5 to 29 fermions held together by a Gaussian well in two dimensions

N identical fermions move in the two-dimensional continuum at zero total momentum, with H = Σpᵢ²/2m + Σv(rᵢⱼ) over all pairs and v(r) = −4 exp(−r²). Units are ħ = m = 1. They have two spin states. Bound the bottom E of the spectrum when these hold 3 + 2, 9 + 1 or 15 + 14 particles.

Bounds are rounded outwards (lower ones down, upper ones up), with each boson energy in the summary rounded up. Gaps come from the printed numbers.

Pairs. At zero total momentum H is the sum over pairs of ap² + v with a = 2/N (Hall–Post), so an even pair is above that operator's lowest even level, and an odd pair above its lowest odd one (0 if there is none). Even pairs outnumber odd ones by at most Σ(column − row) over the Young diagram whose columns are the spin populations.
Stars. H is also half the sum, over each choice of a central particle, of the others moving independently around it in ap² + v with a = 1/(N − 1) (Lévy-Leblond). They must fill its levels by Pauli's rule. Let Fₙ be the sum of the lowest n states; labels such as 1p count the levels within a partial wave. A spin state with n particles then contributes [(N − n)Fₙ + nFₙ₋₁]/2.
Upper bounds come from determinants of oscillator orbitals, the lowest being exp(−r²/2s), filled in the order x, y, xx, xy, …. With Q quanta, their internal kinetic energy is (Q + (N − 1))/2s, and their potential energy is a sum of Talmi integrals Iₖ, the means of v in the densities r²ᵏ exp(−r²/2s). As v is concave in r², any tangent α + λr² lies above it, and that solvable problem bounds E from the same side (envelope theory).

N = 3 + 2. At a = 2/5 the even and odd levels are at least −1.887 and −0.313. The diagram gives −2, so at least 6 of the 10 pairs are odd, and E ≥ 4 × (−1.887) + 6 × (−0.313) ≥ −9.43. At a = 1/4 the lowest states are at or above −2.259 (1s) and −0.826 (1p ×2), so E ≥ F₃ + 3 F₂ + F₁ = 1 × (−3.911) + 3 × (−3.085) + 1 × (−2.259) ≥ −15.43. The determinant has Q = 3 and ⟨H⟩ = 3.5/s + (7/2)I₀ + (11/2)I₁ + I₂. At s = 0.325, I₀, I₁, … ≈ −2.4242, −1.4692, −0.89045, so ⟨H⟩ ≈ 10.769 − 17.456 and E ≤ −6.68. The tangent at r = 0.919 has α ≈ −3.171 and λ ≈ 1.719, so E ≤ 10α + 7√(10λ) ≤ −2.68.

N = 9 + 1. At a = 1/5 the even and odd levels are at least −2.417 and −1.074. The diagram gives −35, so at least 40 of the 45 pairs are odd, and E ≥ 5 × (−2.417) + 40 × (−1.074) ≥ −55.1. At a = 1/9 the lowest states are at or above −2.781 (1s), −1.687 (1p ×2), −0.857 (2s), −0.740 (1d ×2), −0.219 (2p ×2) and −0.001 (3s), so E ≥ 0.5 F₉ + 4.5 F₈ + 4.5 F₁ = 0.5 × (−8.931) + 4.5 × (−8.930) + 4.5 × (−2.781) ≥ −57.2. The determinant has Q = 17 and ⟨H⟩ = 13/s + (59/16)I₀ + (615/16)I₁ − (595/16)I₂ + (929/16)I₃ − (147/4)I₄ + (75/4)I₅. At s = 0.288, I₀, I₁, … ≈ −2.5381, −1.6105, −1.0219, −0.64839, −0.41141, −0.26105, so ⟨H⟩ ≈ 45.14 − 60.68 and E ≤ −15.5.

N = 15 + 14. At a = 2/29 the even and odd levels are at least −3.020 and −2.116. The diagram gives −182, so at least 294 of the 406 pairs are odd, and E ≥ 112 × (−3.020) + 294 × (−2.116) ≥ −961. At a = 1/28 the lowest states are at or above −3.281 (1s), −2.599 (1p ×2), −1.995 (2s), −1.958 (1d ×2), −1.436 (2p ×2), −1.361 (1f ×2), −0.964 (3s), −0.927 (2d ×2) and −0.812 (1g ×2), so E ≥ 7 F₁₅ + 15 F₁₄ + 7 F₁₃ = 7 × (−24.426) + 15 × (−23.614) + 7 × (−22.802) ≥ −685. The determinant has Q = 76 and ⟨H⟩ = 52/s + ⟨V⟩. At s = 0.121, ⟨H⟩ ≈ 430 − 821 and E ≤ −391. The tangent at r = 0.829 has α ≈ −3.394 and λ ≈ 2.012, so E ≤ 406α + 104√(58λ) ≤ −254.

Summary. The first bound puts every pair in the even level. The gap is between the best lower bound and the upper one, relative to the size of the lower bound.
N | no Pauli rule | parity | stars | upper bound | gap
3 + 2 | −18.87 | −9.43 | −15.43 | −6.68 | 29% (parity)
9 + 1 | −108.8 | −55.1 | −57.2 | −15.5 | 72% (parity)
15 + 14 | −1227 | −961 | −685 | −391 | 43% (stars)
Subtracting the energy of a Gaussian state of as many bosons proves that antisymmetry costs at least −9.43 + 18.70 = 9.27 for N = 5, −55.1 + 108.5 = 53.4 for N = 10 and −685 + 1225 = 540 for N = 29.